# Turning a rounded numerical certificate into a proof: 3 electrons in 4 orbitals of BeN at 1.60 Å

BeN, with its nuclei 1.60 Å apart along z. We keep 3 electrons in 4 localized ROHF/cc-pVDZ orbitals of the doublet, and freeze the other 8. Filled in the mean field: 1 = σ(Be–N). Half filled: 2 = πy(Be–N). Empty: 3 = πx*(Be–N), 4 = σ*(Be–N). Only the repulsion integrals that round to at least 20 millihartree in size are kept, and the mean field of the others is included in h.

H = Σ h_pq E_pq + ½ Σ (pq|rs) (E_pq E_rs − δ_qr E_ps), where E_pq = a†_p↑ a_q↑ + a†_p↓ a_q↓. It is defined by these rounded integrals, in units of 10 millihartree, with h_pq = h_qp and (pq|rs) = (qp|rs) = (rs|pq). Any others are zero.
h11 = −168, h22 = −137, h33 = −94, h44 = −96, h14 = 26
(11|11) = 60, (11|22) = 50, (11|33) = 39, (11|44) = 50, (22|22) = 59, (22|33) = 36, (22|44) = 46, (33|33) = 36, (33|44) = 36, (44|44) = 45
(12|12) = 5, (13|13) = 2, (14|14) = 13, (24|24) = 3, (34|34) = 4
(11|14) = −12, (22|14) = −14, (33|14) = −3, (44|14) = −11
(13|34) = 2

Proved bounds are rounded outwards, and the gaps between them come from the printed numbers. Means, estimates and other approximate numbers below are rounded one at a time, so a list of them can miss its exact total in the last digit, and one that shows as zero may just be small.

Let E be the lowest energy of 3 electrons with total spin 1/2. A numerical solver can find a sum of squares that nearly equals H − L, but its output is inexact, so it proves nothing as it stands. The aim is to repair it while giving up as little of L as possible. We keep very few digits here, so that the cost of each step shows.

## A trial state

H is small enough to diagonalize numerically, so we use the ground state and its energy to choose a short trial state, allowing up to nine configurations and 30 determinants in all. For an upper bound, mix these configurations, where |2↑00⟩ means a†_1↑ a†_1↓ a†_2↑ acting on the vacuum, and so on:
φ1 = |2↑00⟩
φ2 = |0↑02⟩
The determinant |2↑00⟩ has the energy −2·168 − 137 + 60 + 2·50 − 5 = −318. By the Slater–Condon rules, the lower triangle of ⟨φi|H + 318|φj⟩ is
φ1: 0
φ2: 13, 123
Take ψ = 10 φ1 − φ2. Then ⟨ψ|H + 318|ψ⟩ = −137 and ⟨ψ|ψ⟩ = 101, so E ≤ −318 − 137/101 ≤ −319.35.

## The solver's answer

Let e_pqrs = E_pq E_rs − δ_qr E_ps, n_p = E_pp and T_pq = E_pq + E_qp, with numbers in place of subscripts, as in e1123, let N count the electrons, and let S² be the square of their total spin. P_pp = a_p↓ a_p↑ and P_pq = a_q↓ a_p↑ + a_p↓ a_q↑ remove singlet pairs. R_pq = (√2 a_q↑ a_p↑, a_q↓ a_p↑ + a_q↑ a_p↓, √2 a_q↓ a_p↓) removes a triplet pair. S_pq = ½ a_p† σ a_q, with σ the Pauli matrices, is a spin vector. Products of vectors are summed over their components. We give the solver a small penalty, refined over three runs, that favours using fewer operators. The solver says that H − L ≈ Σ G_XY X†Y + Z, with L = −319.41, where
Z = (N − 3)(−89 + 26 n1 + 24.3 n2 + 11.1 n3 + 22.3 n4 − 10.5 T14) − 3.3(S² − 0.75)
vanishes on the states in question. G should be positive semidefinite, which would make the first part a sum of squares. It has these blocks, shown by their lower triangles.

Block 1:
P11: 0.2
P22: 0.3, 0.7
P33: 0.6, −0.1, 5
P44: 1.6, 2.5, 5, 14.6
P14: 0.1, 0, 1.1, 1.2, 0.3

Block 2:
R13: 3.9
R34: −0.4, 0

Block 3:
R14: 5.9

Block 4:
R23: 3.3

Block 5:
P11†: 49
P22†: 4.7, 0.5
P33†: 0.9, 0.1, 0
P44†: 5.1, 0.5, 0.1, 0.5

Block 6:
n1: 0.5
E14: 1.6, 4.5
n2: −1.1, −3.1, 2.2
n3: 1.1, 3.1, −2.2, 2.1
E41: 0.2, 0.5, −0.3, 0.3, 0.1
n4: 0.5, 1.6, −1.1, 1.1, 0.2, 0.5

Block 7:
E12: 1.3

Block 8:
E13: 5.7
E31: 0.1, 0
E34: 0.1, 0, 0
E43: −0.4, 0, −0.1, 0.7

Block 9:
S11: 31.5
S14: 4.9, 33.5
S22: −0.4, 0, 0
S33: 0.4, −2.9, 0, 0.3
S41: −0.4, −3.5, 0, 0.3, 0.4
S44: −19.3, 5.1, 0.3, −1, −0.6, 13.8

Block 10:
S13: 11.1
S31: −0.2, 0
S34: −1.1, 0, 0.1
S43: −6.1, 0.1, 0.6, 3.4

## What is wrong with it

First, the identity isn't exact. To find the error ε = H − L − Z − Σ G X†Y, put everything in normal order, using
P_pr†P_qs = e_pqrs + e_psrq, halved for each P with two equal indices
R_pr†R_qs = e_pqrs − e_psrq
E_qp†E_rs = e_pqrs + δ_qr E_ps
S_qp†S_rs = ¾ δ_qr E_ps − ¼ e_pqrs − ½ e_psrq
The adjoints of P and R give the same two-electron terms, along with one-electron terms and constants from their commutators. An operator and its adjoint have the same mean in a real state, so we count them together. For example, here are a few coefficients in H, less those in Z and in each block that has them:
e1144: 50 − 49.95 − 0.3 − 5.9 − 1 + 7.3 = 0.15
e1331: 2 − 3.3 + 3.9 − 5.7 + 0.4 + 2.775 = 0.075
e1441: 13 − 3.3 − 0.3 + 5.9 − 4.6 − 10.825 = −0.125
e1444: −22 + 21 − 2.4 − 3.6 + 6.75 = −0.25
e2222: 29.5 − 26.775 − 0.35 − 0.25 − 2.2 = −0.075
Altogether,
ε = −0.065 − 0.05 E11 − 0.05 E14 + 0.075 E22 + 0.075 E33 + 0.025 E44 + 0.05 e1111 − 0.05 e1114 + 0.05 e1122 − 0.1 e1133 + 0.15 e1144 + 0.075 e1331 − 0.05 e1334 + 0.1 e1343 + 0.05 e1414 − 0.2 e1422 − 0.125 e1441 − 0.25 e1444 − 0.075 e2222 + 0.05 e2233 + 0.1 e2244 + 0.05 e3333 − 0.125 e3443 + 0.025 e4444

Second, an optimal G has eigenvalues at zero, and rounding pushes some of them below it. The blocks' lowest eigenvalues, rounded down and checked exactly, are −0.037, −0.041, 5.9, 3.3, −0.034, −0.131, 1.3, −0.015, −0.053 and −0.028.

## The crudest repair

The mean of each E is at most 2 in size, and that of each e at most 4. Adding up the sizes of the coefficients gives ε ≥ −0.065 − 2·0.275 − 4·1.675 = −7.315. A block whose lowest eigenvalue is −η is at least −η Σ X†X, and each X†X is at most its largest eigenvalue:
block 1: Σ X†X ≤ 1 + 1 + 1 + 1 + 2 = 6
block 2: Σ X†X ≤ 6 + 6 = 12
block 5: Σ X†X ≤ 1 + 1 + 1 + 1 = 4
block 6: Σ X†X ≤ 4 + 2 + 4 + 4 + 2 + 4 = 20
block 8: Σ X†X ≤ 2 + 2 + 2 + 2 = 8
block 9: Σ X†X ≤ 0.75 + 1.5 + 0.75 + 0.75 + 1.5 + 0.75 = 6
block 10: Σ X†X ≤ 1.5 + 1.5 + 1.5 + 1.5 = 6
So E ≥ −319.41 − 7.315 − 6·0.037 − 12·0.041 − 4·0.034 − 20·0.131 − 8·0.015 − 6·0.053 − 6·0.028 = −330.801.

## Using the number of pairs

That allows every term of ε to be as bad as the limits of 2 and 4 permit, all at once, although its mean in ψ is only about 0.10. A better way is to treat ε like a Hamiltonian. For a fixed number of particles it is a constant plus a sum over pairs, with its one-particle part shared among each particle's partners. So it is at least that constant, plus the number of singlet pairs times the lowest singlet eigenvalue of that two-particle matrix, and the same for triplets. Here the electrons form 1.5 singlet and 1.5 triplet pairs, and the 5 holes 4 and 6. With the eigenvalues rounded down,
by electrons, ε ≥ −0.065 − 1.5·0.163 − 1.5·0.163 = −0.554
by holes, ε ≥ 1.635 − 4·0.407 − 6·0.338 = −2.021

The same method applies to the sum of the terms −η Σ X†X, whose mean in ψ is about −1.21. By electrons, it is at least −0.136 − 1.5·0.6 − 1.5·0.315 = −1.5085. By holes, it is at least −2.81 − 4·0.085 + 6·0.183 = −2.052. So E ≥ −319.41 − 0.554 − 1.5085 = −321.4725.

## Letting the pair blocks absorb the errors

An error only matters in the directions where G is nearly zero. Elsewhere G can absorb it for nothing. The blocks of P and R are themselves a two-particle matrix for electrons, and those of their adjoints are one for holes. So add ε, and the terms −η Σ X†X of all the other blocks, to one of these before taking its lowest eigenvalues.
With blocks 1, 2, 3 and 4, by electrons, the sum is at least −0.201 − 1.5·0.568 − 1.5·0.255 = −1.4355.
With block 5, by holes, the sum is at least −1.175 − 4·0.479 − 6·0.149 = −3.985.
So E ≥ −319.41 − 1.4355 = −320.8455.
We try the remaining repairs only by electrons.

## Raising only the cheap diagonal entries

Adding η to every diagonal entry of a block costs η times the mean of Σ X†X. It may be cheaper to raise only the entries that its negative directions need, and among those to prefer an X†X with a small mean in ψ.
In block 5 the means are about 0.01, 0.00, 1.00 and 0.99. Adding 0.03 for P33† and 0.04 for P44† makes it positive.
In block 6 the means are about 3.96, 0.02, 1.00, 0.00, 1.98 and 0.04. Adding 0.1 for n1, 0.11 for n3, 0.03 for E41 and 0.46 for n4 makes it positive.
In block 8 the means are about 0.00, 1.98, 0.02 and 0.00. Adding 0.01 for E31 and 0.02 for E34 makes it positive.
In block 9 the means are about 0.00, 0.01, 0.75, 0.00, 1.49 and 0.00. Adding 0.03 for S22, 0.03 for S33 and 0.15 for S44 makes it positive.
In block 10 the means are about 0.00, 1.49, 0.01 and 0.00. Adding 0.02 for S31 and 0.08 for S34 makes it positive.
With these in place of the terms in η, the sum by electrons is at least −0.135 − 1.5·0.399 − 1.5·0.23 = −1.0785. So E ≥ −319.41 − 1.0785 = −320.4885.

## Writing out the squares instead

Another way to make a block positive is to write it as explicit squares. Complete the square on its largest diagonal entry, round the coefficients, and repeat until only rounding errors are left. Squares are positive however they are rounded, and what is left of the block joins ε.
block 5: 49|P11† + 0.1 P22† + 0.02 P33† + 0.1 P44†|²
block 6: 4.5|E14 + 0.36 n1 − 0.69 n2 + 0.69 n3 + 0.11 E41 + 0.36 n4|²
block 8: 5.7|E13 + 0.02 E31 + 0.02 E34 − 0.07 E43|² + 0.67|E43 + 0.01 E31 − 0.14 E34|²
block 9: 33.5|S14 + 0.15 S11 − 0.09 S33 − 0.1 S41 + 0.15 S44|² + 30.7|S11 − 0.01 S22 + 0.03 S33 − 0.65 S44|²
block 10: 11.1|S13 − 0.02 S31 − 0.1 S34 − 0.55 S43|²
With no terms in η, the sum by electrons is then at least −0.0646 − 1.5·0.449 − 1.5·0.01 = −0.7531. So E ≥ −319.41 − 0.7531 = −320.1631.

## What each repair costs

| repair | loss from L, in millihartree |
| --- | --- |
| adding up the sizes | 114 |
| counting pairs | 20.6 |
| absorbing the errors | 14.4 |
| raising only the cheap entries | 10.8 |
| writing out the squares | 7.53 |

## Result

So, rounding outwards, −320.17 ≤ E ≤ −319.35 is proved for this Hamiltonian. The window is 0.82 wide (about 8.2 millihartree). Diagonalizing in floating point gives E ≈ −319.38, which isn't part of the proof.

# The same method for 3 electrons in 4 orbitals of BeN at 2.10 Å

BeN, with its nuclei 2.10 Å apart along z. We keep 3 electrons in 4 localized ROHF/cc-pVDZ orbitals of the doublet, and freeze the other 8. Filled in the mean field: 1 = σ(Be–N). Half filled: 2 = py(N). Empty: 3 = px(Be), 4 = σ*(Be–N). Only the repulsion integrals that round to at least 20 millihartree in size are kept, and the mean field of the others is included in h.

H = Σ h_pq E_pq + ½ Σ (pq|rs) (E_pq E_rs − δ_qr E_ps), where E_pq = a†_p↑ a_q↑ + a†_p↓ a_q↓. It is defined by these rounded integrals, in units of 10 millihartree, with h_pq = h_qp and (pq|rs) = (qp|rs) = (rs|pq). Any others are zero.
h11 = −103, h22 = −110, h33 = −75, h44 = −99, h14 = 15
(11|11) = 35, (11|22) = 31, (11|33) = 33, (11|44) = 34, (22|22) = 67, (22|33) = 24, (22|44) = 58, (33|33) = 36, (33|44) = 27, (44|44) = 61
(13|13) = 6, (14|14) = 9, (24|24) = 3, (34|34) = 2
(22|14) = −15, (33|14) = 4, (44|14) = −15
(13|34) = 3

Let E be the lowest energy of 3 electrons with total spin 1/2.

## A trial state

H is small enough to diagonalize numerically, so we use the ground state and its energy to choose a short trial state, allowing up to nine configurations and 30 determinants in all. For an upper bound, mix these configurations, where |2↑00⟩ means a†_1↑ a†_1↓ a†_2↑ acting on the vacuum, and so on:
φ1 = |2↑00⟩
φ2 = |0↑02⟩
φ3 = |0↑20⟩
φ4 = |↑↑0↓⟩ − |↓↑0↑⟩
The determinant |2↑00⟩ has the energy −2·103 − 110 + 35 + 2·31 = −219. By the Slater–Condon rules, the lower triangle of ⟨φi|H + 219|φj⟩ is
φ1: 0
φ2: 9, 85
φ3: 6, 2, 43
φ4: 0, 30, −6, 75
Take ψ = 50 φ1 − 6 φ2 − 6 φ3 + 2 φ4. Then ⟨ψ|H + 219|ψ⟩ = −4524 and ⟨ψ|ψ⟩ = 2580, so E ≤ −219 − 4524/2580 ≤ −220.75.

## The solver's answer

The solver says that H − L ≈ Σ G_XY X†Y + Z, with L = −221.24, where
Z = (N − 3)(−67.2 + 13.1 n1 + 24.2 n2 + 7.1 n3 + 24.9 n4 − 5.9 T14)
vanishes on the states in question. G should be positive semidefinite, which would make the first part a sum of squares. It has these blocks, shown by their lower triangles.

Block 1:
P11: 0.8
P22: 0.5, 7.5
P33: 3.4, 0.1, 16.7
P44: 2.5, 3.1, 6.8, 12.6
P14: 0, 0, 2.1, −3.4, 2.5

Block 2:
P13: 7.9
P34: 3, 1.1

Block 3:
P24: 3

Block 4:
R13: 1.3
R34: −0.2, 0

Block 5:
P11†: 18.8
P22†: −0.5, 0
P33†: 2.3, −0.1, 0.3
P44†: 2.8, −0.1, 0.3, 0.4
P14†: 1.2, 0, 0.2, 0.2, 0.1

Block 6:
n1: 1.8
E14: 4.5, 11.3
n2: −3.2, −8, 5.6
n3: 2.1, 5.3, −3.7, 2.4
E41: 0.7, 1.6, −1.2, 0.8, 0.2
n4: −1.7, −4.2, 2.9, −1.9, −0.6, 1.6

Block 7:
E13: 0.1
E31: 0, 0
E34: 0.2, 0.1, 0.7
E43: −0.3, −0.1, −1, 1.3

Block 8:
S11: 9.6
S14: 1, 1.7
S33: 0.4, −0.3, 0.1
S41: −0.4, −0.2, 0, 0
S44: 4.7, 1.7, 0, −0.3, 3.2

Block 9:
S13: 0.7
S31: −0.1, 0
S34: −1.1, 0.2, 1.5
S43: −1.5, 0.3, 2.2, 3

## What is wrong with it

First, the identity isn't exact.
For example, here are a few coefficients in H, less those in Z and in each block that has them:
e1133: 33 − 20.2 − 7.9 − 1.3 − 4.2 + 0.2 + 0.35 = −0.05
e1334: 6 − 6 + 0.4 + 0.4 − 0.3 − 0.65 = −0.15
e1414: 9 − 2.5 − 2.8 − 3.2 − 0.3 = 0.2
e1433: 8 + 11.8 − 6 − 0.4 − 12.2 − 0.15 − 1.3 = −0.25
e3333: 18 − 7.1 − 8.35 − 0.15 − 2.4 + 0.075 = 0.075
Altogether,
ε = −0.06 + 0.1 E11 − 0.15 E14 + 0.05 E33 + 0.1 E44 − 0.1 e1114 + 0.1 e1122 − 0.05 e1133 + 0.15 e1313 − 0.125 e1331 − 0.15 e1334 + 0.2 e1414 + 0.2 e1422 − 0.25 e1433 + 0.025 e1441 − 0.1 e1444 − 0.05 e2222 + 0.1 e2233 + 0.1 e2244 + 0.075 e3333 − 0.05 e3344 + 0.2 e3434 + 0.025 e3443 − 0.1 e4444

Second, an optimal G has eigenvalues at zero, and rounding pushes some of them below it. The blocks' lowest eigenvalues, rounded down and checked exactly, are −0.026, −0.035, 3, −0.031, −0.104, −0.142, −0.055, −0.056 and −0.089.

## The crudest repair

Adding up the sizes of the coefficients gives ε ≥ −0.06 − 2·0.4 − 4·2.15 = −9.46. A block whose lowest eigenvalue is −η is at least −η Σ X†X, and each X†X is at most its largest eigenvalue:
block 1: Σ X†X ≤ 1 + 1 + 1 + 1 + 2 = 6
block 2: Σ X†X ≤ 2 + 2 = 4
block 4: Σ X†X ≤ 6 + 6 = 12
block 5: Σ X†X ≤ 1 + 1 + 1 + 1 + 2 = 6
block 6: Σ X†X ≤ 4 + 2 + 4 + 4 + 2 + 4 = 20
block 7: Σ X†X ≤ 2 + 2 + 2 + 2 = 8
block 8: Σ X†X ≤ 0.75 + 1.5 + 0.75 + 1.5 + 0.75 = 5.25
block 9: Σ X†X ≤ 1.5 + 1.5 + 1.5 + 1.5 = 6
So E ≥ −221.24 − 9.46 − 6·0.026 − 4·0.035 − 12·0.031 − 6·0.104 − 20·0.142 − 8·0.055 − 5.25·0.056 − 6·0.089 = −236.1.

## Using the number of pairs

That allows every term of ε to be as bad as the limits of 2 and 4 permit, all at once, although its mean in ψ is only about 0.27. A better way is to treat ε like a Hamiltonian. Here the electrons form 1.5 singlet and 1.5 triplet pairs, and the 5 holes 4 and 6. With the eigenvalues rounded down,
by electrons, ε ≥ −0.06 − 1.5·0.275 − 1.5·0.041 = −0.534
by holes, ε ≥ 1.24 − 4·0.408 − 6·0.201 = −1.598

The same method applies to the sum of the terms −η Σ X†X, whose mean in ψ is about −1.56. By electrons, it is at least −0.624 − 1.5·0.742 − 1.5·0.211 = −2.0535. By holes, it is at least −2.94 − 4·0.331 + 6·0.177 = −3.202. So E ≥ −221.24 − 0.534 − 2.0535 = −223.8275.

## Letting the pair blocks absorb the errors

The blocks of P and R are themselves a two-particle matrix for electrons, and those of their adjoints are one for holes. So add ε, and the terms −η Σ X†X of all the other blocks, to one of these before taking its lowest eigenvalues.
With blocks 1, 2, 3 and 4, by electrons, the sum is at least −0.684 − 1.5·0.612 − 1.5·0.184 = −1.878.
With block 5, by holes, the sum is at least −1.7 − 4·0.459 − 6·0.023 = −3.674.
So E ≥ −221.24 − 1.878 = −223.118.
We try the remaining repairs only by electrons.

## Raising only the cheap diagonal entries

In block 5 the means are about 0.03, 0.00, 0.99, 0.98 and 0.03. Adding 0.23 for P22†, 0.06 for P33†, 0.08 for P44† and 0.2 for P14† makes it positive.
In block 6 the means are about 3.88, 0.03, 1.00, 0.06, 1.94 and 0.06. Adding 0.05 for n1, 0.42 for E14, 0.04 for n2, 0.11 for n3, 0.1 for E41 and 0.18 for n4 makes it positive.
In block 7 the means are about 0.03, 1.94, 0.03 and 0.03. Adding 0.02 for E13, 0.03 for E31 and 0.12 for E34 makes it positive.
In block 8 the means are about 0.00, 0.02, 0.00, 1.45 and 0.00. Adding 0.17 for S14, 0.07 for S33 and 0.04 for S41 makes it positive.
In block 9 the means are about 0.02, 1.46, 0.02 and 0.02. Adding 0.17 for S13, 0.05 for S31, 0.07 for S34 and 0.11 for S43 makes it positive.
With these in place of the terms in η, the sum by electrons is at least −0.83 − 1.5·0.943 − 1.5·0.344 = −2.7605. So E ≥ −221.24 − 2.7605 = −224.0005.

## Writing out the squares instead

block 5: 18.8|P11† − 0.03 P22† + 0.12 P33† + 0.15 P44† + 0.06 P14†|²
block 6: 11.3|E14 + 0.4 n1 − 0.71 n2 + 0.47 n3 + 0.14 E41 − 0.37 n4|²
block 7: 1.3|E43 − 0.23 E13 − 0.08 E31 − 0.77 E34|²
block 8: 9.6|S11 + 0.1 S14 + 0.04 S33 − 0.04 S41 + 0.49 S44|² + 1.6|S14 − 0.21 S33 − 0.1 S41 + 0.77 S44|²
block 9: 3|S43 − 0.5 S13 + 0.1 S31 + 0.73 S34|²
With no terms in η, the sum by electrons is then at least −0.006 − 1.5·0.216 − 1.5·0.105 = −0.4875. So E ≥ −221.24 − 0.4875 = −221.7275.

## What each repair costs

| repair | loss from L, in millihartree |
| --- | --- |
| adding up the sizes | 149 |
| counting pairs | 25.9 |
| absorbing the errors | 18.8 |
| raising only the cheap entries | 27.6 |
| writing out the squares | 4.88 |

## Result

So, rounding outwards, −221.73 ≤ E ≤ −220.75 is proved for this Hamiltonian. The window is 0.98 wide (about 9.8 millihartree). Diagonalizing in floating point gives E ≈ −220.76, which isn't part of the proof.

# The same method for 3 electrons in 4 orbitals of BeN at 2.95 Å

BeN, with its nuclei 2.95 Å apart along z. We keep 3 electrons in 4 localized ROHF/cc-pVDZ orbitals of the doublet, and freeze the other 8. Filled in the mean field: 1 = s(Be). Half filled: 2 = py(N). Empty: 3 = px(Be), 4 = pz(N). Only the repulsion integrals that round to at least 20 millihartree in size are kept, and the mean field of the others is included in h.

H = Σ h_pq E_pq + ½ Σ (pq|rs) (E_pq E_rs − δ_qr E_ps), where E_pq = a†_p↑ a_q↑ + a†_p↓ a_q↓. It is defined by these rounded integrals, in units of 10 millihartree, with h_pq = h_qp and (pq|rs) = (qp|rs) = (rs|pq). Any others are zero.
h11 = −85, h22 = −90, h33 = −69, h44 = −90, h14 = 4
(11|11) = 34, (11|22) = 19, (11|33) = 34, (11|44) = 20, (22|22) = 70, (22|33) = 17, (22|44) = 64, (33|33) = 37, (33|44) = 18, (44|44) = 71
(13|13) = 7, (14|14) = 2, (24|24) = 4
(11|14) = 3, (22|14) = −7, (33|14) = 3, (44|14) = −8

Let E be the lowest energy of 3 electrons with total spin 1/2.

## A trial state

H is small enough to diagonalize numerically, so we use the ground state and its energy to choose a short trial state, allowing up to nine configurations and 30 determinants in all. For an upper bound, mix these configurations, where |2↑00⟩ means a†_1↑ a†_1↓ a†_2↑ acting on the vacuum, and so on:
φ1 = |2↑00⟩
φ2 = |0↑20⟩
The determinant |2↑00⟩ has the energy −2·85 − 90 + 34 + 2·19 = −188. By the Slater–Condon rules, the lower triangle of ⟨φi|H + 188|φj⟩ is
φ1: 0
φ2: 7, 31
Take ψ = 10 φ1 − 2 φ2. Then ⟨ψ|H + 188|ψ⟩ = −156 and ⟨ψ|ψ⟩ = 104, so E ≤ −188 − 156/104 ≤ −189.50.

## The solver's answer

The solver says that H − L ≈ Σ G_XY X†Y + Z, with L = −189.94, where
Z = (N − 3)(−58.4 + 8.2 n1 + 20.4 n2 + 7.7 n3 + 22 n4 − 2 T14) + 0.5(S² − 0.75)
vanishes on the states in question. G should be positive semidefinite, which would make the first part a sum of squares. It has these blocks, shown by their lower triangles.

Block 1:
P11: 0.9
P22: 0.2, 13.2
P33: 3.4, 0.1, 14.2
P44: 0.6, 4, −0.2, 9.9
P14: −0.1, 0, −0.2, −1, 0.1

Block 2:
P12: 0
P24: 0.1, 4.5

Block 3:
P13: 9.1
P34: 1.2, 0.2

Block 4:
P23: 0.6

Block 5:
R13: 2.7
R34: −0.5, 0.1

Block 6:
P11†: 14
P22†: −0.2, 0
P33†: 3.2, −0.1, 0.7
P44†: 1.1, 0, 0.2, 0.1
P14†: 1.5, 0, 0.3, 0.1, 0.2

Block 7:
n1: 2.7
E14: 2.7, 2.7
n2: −4.7, −4.7, 8.4
n3: 3.2, 3.2, −5.7, 3.9
E41: 0.2, 0.2, −0.3, 0.2, 0
n4: −4.9, −4.9, 8.6, −5.9, −0.3, 8.9

Block 8:
E12: 0.5
E42: −0.1, 0

Block 9:
E13: 0.7
E31: 0.2, 0
E43: −0.5, −0.1, 0.4

Block 10:
S11: 1.2
S14: −1.1, 1
S33: −0.4, 0.4, 0.1
S44: 0.2, −0.2, −0.1, 0

## What is wrong with it

First, the identity isn't exact.
For example, here are a few coefficients in H, less those in Z and in each block that has them:
e1114: 6 + 4 + 0.2 − 3 − 5.8 − 1.65 = −0.25
e1144: 20 − 29.95 − 0.1 − 0.2 + 9.8 + 0.6 = 0.15
e1441: 2 + 0.5 − 0.1 − 0.2 − 2.7 + 0.45 = −0.05
e3333: 18.5 − 7.325 − 7.1 − 0.35 − 3.9 + 0.075 = −0.1
e4444: 35.5 − 21.625 − 4.95 − 0.05 − 8.9 = −0.025
Altogether,
ε = −0.085 + 0.025 E11 + 0.05 E14 − 0.075 E22 + 0.05 E33 − 0.025 E44 − 0.075 e1111 − 0.25 e1114 + 0.05 e1122 − 0.05 e1133 + 0.15 e1144 − 0.1 e1414 − 0.2 e1422 − 0.05 e1441 − 0.1 e1444 − 0.025 e2222 − 0.05 e2233 + 0.15 e2244 − 0.1 e2332 − 0.1 e3333 − 0.1 e3443 − 0.025 e4444

Second, an optimal G has eigenvalues at zero, and rounding pushes some of them below it. The blocks' lowest eigenvalues, rounded down and checked exactly, are −0.023, −0.003, 0.041, 0.6, 0.007, −0.089, −0.053, −0.02, −0.061 and −0.07.

## The crudest repair

Adding up the sizes of the coefficients gives ε ≥ −0.085 − 2·0.225 − 4·1.575 = −6.835. A block whose lowest eigenvalue is −η is at least −η Σ X†X, and each X†X is at most its largest eigenvalue:
block 1: Σ X†X ≤ 1 + 1 + 1 + 1 + 2 = 6
block 2: Σ X†X ≤ 2 + 2 = 4
block 6: Σ X†X ≤ 1 + 1 + 1 + 1 + 2 = 6
block 7: Σ X†X ≤ 4 + 2 + 4 + 4 + 2 + 4 = 20
block 8: Σ X†X ≤ 2 + 2 = 4
block 9: Σ X†X ≤ 2 + 2 + 2 = 6
block 10: Σ X†X ≤ 0.75 + 1.5 + 0.75 + 0.75 = 3.75
So E ≥ −189.94 − 6.835 − 6·0.023 − 4·0.003 − 6·0.089 − 20·0.053 − 4·0.02 − 6·0.061 − 3.75·0.07 = −199.2275.

## Using the number of pairs

That allows every term of ε to be as bad as the limits of 2 and 4 permit, all at once, although its mean in ψ is only about −0.16. A better way is to treat ε like a Hamiltonian. Here the electrons form 1.5 singlet and 1.5 triplet pairs, and the 5 holes 4 and 6. With the eigenvalues rounded down,
by electrons, ε ≥ −0.085 − 1.5·0.273 − 1.5·0.033 = −0.544
by holes, ε ≥ 0.915 − 4·0.445 − 6·0.14 = −1.705

The same method applies to the sum of the terms −η Σ X†X, whose mean in ψ is about −0.73. By electrons, it is at least −0.534 − 1.5·0.315 − 1.5·0.072 = −1.1145. By holes, it is at least −0.998 − 4·0.28 + 6·0.059 = −1.764. So E ≥ −189.94 − 0.544 − 1.1145 = −191.5985.

## Letting the pair blocks absorb the errors

The blocks of P and R are themselves a two-particle matrix for electrons, and those of their adjoints are one for holes. So add ε, and the terms −η Σ X†X of all the other blocks, to one of these before taking its lowest eigenvalues.
With blocks 1, 2, 3, 4 and 5, by electrons, the sum is at least −0.619 − 1.5·0.362 − 1.5·0.035 = −1.2145.
With block 6, by holes, the sum is at least −0.083 − 4·0.383 − 6·0.031 = −1.801.
So E ≥ −189.94 − 1.2145 = −191.1545.
We try the remaining repairs only by electrons.

## Raising only the cheap diagonal entries

In block 6 the means are about 0.04, 0.00, 0.96, 1.00 and 0.08. Adding 0.09 for P22†, 0.13 for P33†, 0.04 for P44† and 0.08 for P14† makes it positive.
In block 7 the means are about 3.85, 0.00, 1.00, 0.15, 1.92 and 0.00. Adding 0.04 for E41 and 0.23 for n4 makes it positive.
In block 8 the means are about 0.04 and 1.00. Adding 0.03 for E42 makes it positive.
In block 9 the means are about 0.08, 1.92 and 0.08. Adding 0.16 for E13 and 0.05 for E31 makes it positive.
In block 10 the means are about 0.00, 0.00, 0.00 and 0.00. Adding 0.03 for S14, 0.1 for S33 and 0.06 for S44 makes it positive.
With these in place of the terms in η, the sum by electrons is at least −0.505 − 1.5·0.323 − 1.5·0.028 = −1.0315. So E ≥ −189.94 − 1.0315 = −190.9715.

## Writing out the squares instead

block 6: 14|P11† − 0.01 P22† + 0.23 P33† + 0.08 P44† + 0.11 P14†|²
block 7: 8.9|n4 − 0.55 n1 − 0.55 E14 + 0.97 n2 − 0.66 n3 − 0.03 E41|²
block 8: 0.5|E12 − 0.2 E42|²
block 9: 0.7|E13 + 0.29 E31 − 0.71 E43|²
block 10: 1.2|S11 − 0.92 S14 − 0.33 S33 + 0.17 S44|²
With no terms in η, the sum by electrons is then at least −0.0554 − 1.5·0.164 − 1.5·0.016 = −0.3254. So E ≥ −189.94 − 0.3254 = −190.2654.

## What each repair costs

| repair | loss from L, in millihartree |
| --- | --- |
| adding up the sizes | 92.9 |
| counting pairs | 16.6 |
| absorbing the errors | 12.1 |
| raising only the cheap entries | 10.3 |
| writing out the squares | 3.25 |

## Result

So, rounding outwards, −190.27 ≤ E ≤ −189.50 is proved for this Hamiltonian. The window is 0.77 wide (about 7.7 millihartree). Diagonalizing in floating point gives E ≈ −189.54, which isn't part of the proof.